Weighted cluster bounds for the Hubbard model on the hyperkagome lattice at n = 1/4

Spin-½ electrons move on an infinite three-dimensional lattice with sites A, B, C, D, E and F in each cell. Each cell's bonds, with the far end's cell offset in brackets, are A–B, A–C, A–D, B–C, B–E, C–F, D–B(1,0,0), D–E(1,0,0), E–C(0,1,0), E–F(0,1,0), F–A(0,0,1), F–D(0,0,1). Each site has four bonds.

  H = −Σ_bonds t T_ij + Σ_sites U d_i,

with T_ij = Σ_σ (c†_iσ c_jσ + h.c.), n_i = n_i↑ + n_i↓ and d_i = n_i↑ n_i↓. Here t = 1 and U = 4. There are n = 1/4 electrons per site, or 3/2 per cell, and e is the ground-state energy per site. How well do clusters of 2 to 9 sites, and stars, bound e from below?

Bounds are rounded outwards (lower ones down, upper ones up), and levels are rounded down unless marked “about”; a tiny safety margin can shift even round values. Unless stated otherwise, gaps and percentages come from the printed numbers.

Single bonds. Sharing each site's terms equally among its bonds writes H as a sum of two-site operators h.
  12 per cell: h = −T_12 + (d_1 + d_2). Its covalent and even ionic singlets form [[0, −2], [−2, 1]]. With N = 0 to 4 electrons the lowest levels are 0, −1, 0.5 − 0.5√17 ≥ −1.5616, 0 and 2.
A bond holds N = 1/2 on average, and the cheapest mixture has N = 0 and 1, with weights 1/2 and 1/2, so e ≥ 2 × [1/2 × (0) + 1/2 × (−1)] = −1.0000.

Stars. Give each site its own terms, with μ = −2, and half of each of its bonds. Its neighbours then enter through a single orbital 2, with hopping ½√(Σt²).
  Σt² = 4 × 1², so h = −T_12 + 4 d_1 + 2 n_1, with lowest levels 0, 1 − √2 ≥ −0.4143, −0.7828, 5 − √10 ≥ 1.8377 and 8 for N = 0 to 4.
So e ≥ [6 × (−0.7828) − 2 × 1.5]/6 = −1.2828.

Upper bounds come from trial states. Uncorrelated sites, filled at random so as to minimize just the on-site terms, have energy 0. A Hartree–Fock state with no appreciable local spins and about equal densities on all sites gives e ≤ −0.7797. Separate rods holding 19/24 of the bonds, in matrix-product states of bond dimension 50, give e ≤ −0.7185. A gap is the distance from a lower bound to −0.7797, relative to the energy 0.7797 gained over the uncorrelated sites.

Anderson's clusters. Averaging a ground state over the lattice's symmetries keeps its energy and gives equivalent terms equal means. All sites are equivalent. So if a cluster operator h has the same total coefficient, for each type of term, as one cell of H − μ Σ n_i, then 6e − 1.5μ = ⟨h⟩, which is at least the lowest level λ of h over all sectors of particle number and Sᶻ. Each bound has its own best μ, and a cluster's means refer to a mixture of the lowest states of h with the right density. The table gives the lower bound on e when each total is shared equally, and when the shares are optimized. Sites are named by position, so B100 is site B of cell (1,0,0).
row | sites | shape | bonds | largest sector | equal weights | optimized | gap | seconds
(a) | A000 B000 C000 | triangle | 3 | 9 | −1.0001 | −1.0001 | 28% | <0.1
(b) | A000 B000 C000 D000 | triangle, one dangling site | 4 | 36 | −1.0851 | −1.0001 | 28% | <0.1
(c) | D000 A100 B100 C100 E100 | two triangles | 6 | 100 | −1.0314 | −0.9714 | 25% | 0.1
(d) | A000 D000 B100 E100 C110 F110 | two triangles, one dangling site | 7 | 400 | −1.0708 | −0.9617 | 23% | 0.3
(e) | D010 E100 A110 B110 C110 E110 F110 | three triangles | 9 | 1225 | −1.0367 | −0.9578 | 23% | 0.7
(f) | A000 D000 A100 B100 C100 E100 C110 F110 | three triangles, one dangling site | 10 | 4900 | −1.0806 | −0.9570 | 23% | 4
(g) | D011 E101 F110 A111 B111 C111 D111 E111 F111 | four triangles | 12 | 15876 | −1.0130 | −0.9230 | 18% | 39
With equal weights (b), (c), (d), (e), (f) and (g) each lose to some smaller cluster. Optimized, (c) with 5 sites beats every equal-weight row.

Number the sites as listed, from 1. Row (c) has bonds 13 15 23 24 34 35. Its optimized weights, at μ = −3.42, round to
  h = −10.78(T_13 + T_23 + T_34 + T_35)/4 − 1.22(T_15 + T_24)/2 + 13.46(d_1 + d_2 + d_4 + d_5)/4 + 10.54 d_3 + 10.79(n_1 + n_2 + n_4 + n_5)/4 + 9.73 n_3.
With 0, 1, 2, … electrons the lowest levels are about 0.00, −0.698, −0.696, 1.91, 4.89, 10.05, 15.36, 21.87, 28.39, 43.02, 65.04. The proved minimum gives e ≥ [−0.6984 − 3.42 × 1.5]/6 = −0.9714.

Row (d) has bonds 12 23 24 34 45 46 56. Its optimized weights, at μ = −3.52, round to
  h = −1.86 T_12 − T_23 − 3.2 T_24 − 1.69 T_34 − 4.19(T_45 + T_46)/2 − 0.06 T_56 + 1.56 d_1 + 6.04 d_2 + 2.8 d_3 + 9.43 d_4 + 4.17(d_5 + d_6)/2 + 1.59 n_1 + 5.41 n_2 + 2.3 n_3 + 8.16 n_4 + 3.66(n_5 + n_6)/2.
The levels are about 0.00, −0.489, −0.491, 0.83, 2.68, 5.26, 8.17, 12.01, 16.19, 23.23, 31.90, 46.68, 66.24. The proved minimum gives e ≥ [−0.4908 − 3.52 × 1.5]/6 = −0.9618. A separate certificate, not shown, has less rounded coefficients, and its own minimum over all particle numbers gives −0.9617.

Row (f) has bonds 12 24 26 34 35 45 46 67 68 78. In its certificate, at μ = −3.1, h is the sum over rows of the coefficient times the average of the operators.
operators | equal share | mean at equal shares (uncertified) | optimized coefficient, rounded
T_ij, total −12:
  T_12 | 1/10 | 0.24 | −0.88
  T_24, T_26 | 1/5 | 0.76 | −3.44
  T_34, T_45, T_67, T_68 | 2/5 | 0.57 | −5.56
  T_35, T_78 | 1/5 | 0.34 | 0.55
  T_46 | 1/10 | 0.92 | −2.67
d_i, total 24:
  d_1 | 1/8 | 0.0002 | 0.61
  d_2 | 1/8 | 0.01 | 4.53
  d_3, d_5, d_7, d_8 | 1/2 | 0.003 | 3.54
  d_4, d_6 | 1/4 | 0.03 | 15.32
n_i, total 18.6:
  n_1 | 1/8 | 0.05 | 0.43
  n_2 | 1/8 | 0.32 | 3.5
  n_3, n_5, n_7, n_8 | 1/2 | 0.17 | 2.54
  n_4, n_6 | 1/4 | 0.47 | 12.13
The levels are about 0.00, −0.70, −1.092, −0.74, −0.30, 0.13, 0.80, 1.68, 2.78, 3.99, 5.24, 8.27, 12.13, 20.54, 30.29, 44.54, 61.20. The proved minimum gives e ≥ [−1.0919 − 3.1 × 1.5]/6 ≥ −0.9570. Equal weights let ⟨T_46⟩ exceed ⟨T_12⟩ by 0.68, and the optimum brings both to about 0.49.

Reweighting (f) gains 0.1236, or 41% of its gap at equal weights. By the unrounded bounds of separate runs, reweighting only n_i gives 94% of that gain, only T_ij gives 88% and only d_i gives 36%. Reweighting all but n_i gives 91%, all but T_ij gives 97% and all but d_i gives 95%.

The gap 0.1773 of (f) splits among the terms of H by the difference of their uncertified means:
term | coefficient per site | mean in the bound | in the best trial state | part of the gap
T_ij | −2 | 0.4931 | 0.4211 | 0.144
d_i | 4 | 0.0073 | 0.0156 | 0.033

Result: −0.9230 ≤ e ≤ −0.7797, a gap of 18%. The lower bound comes from row (g), by a separate certificate that is not shown.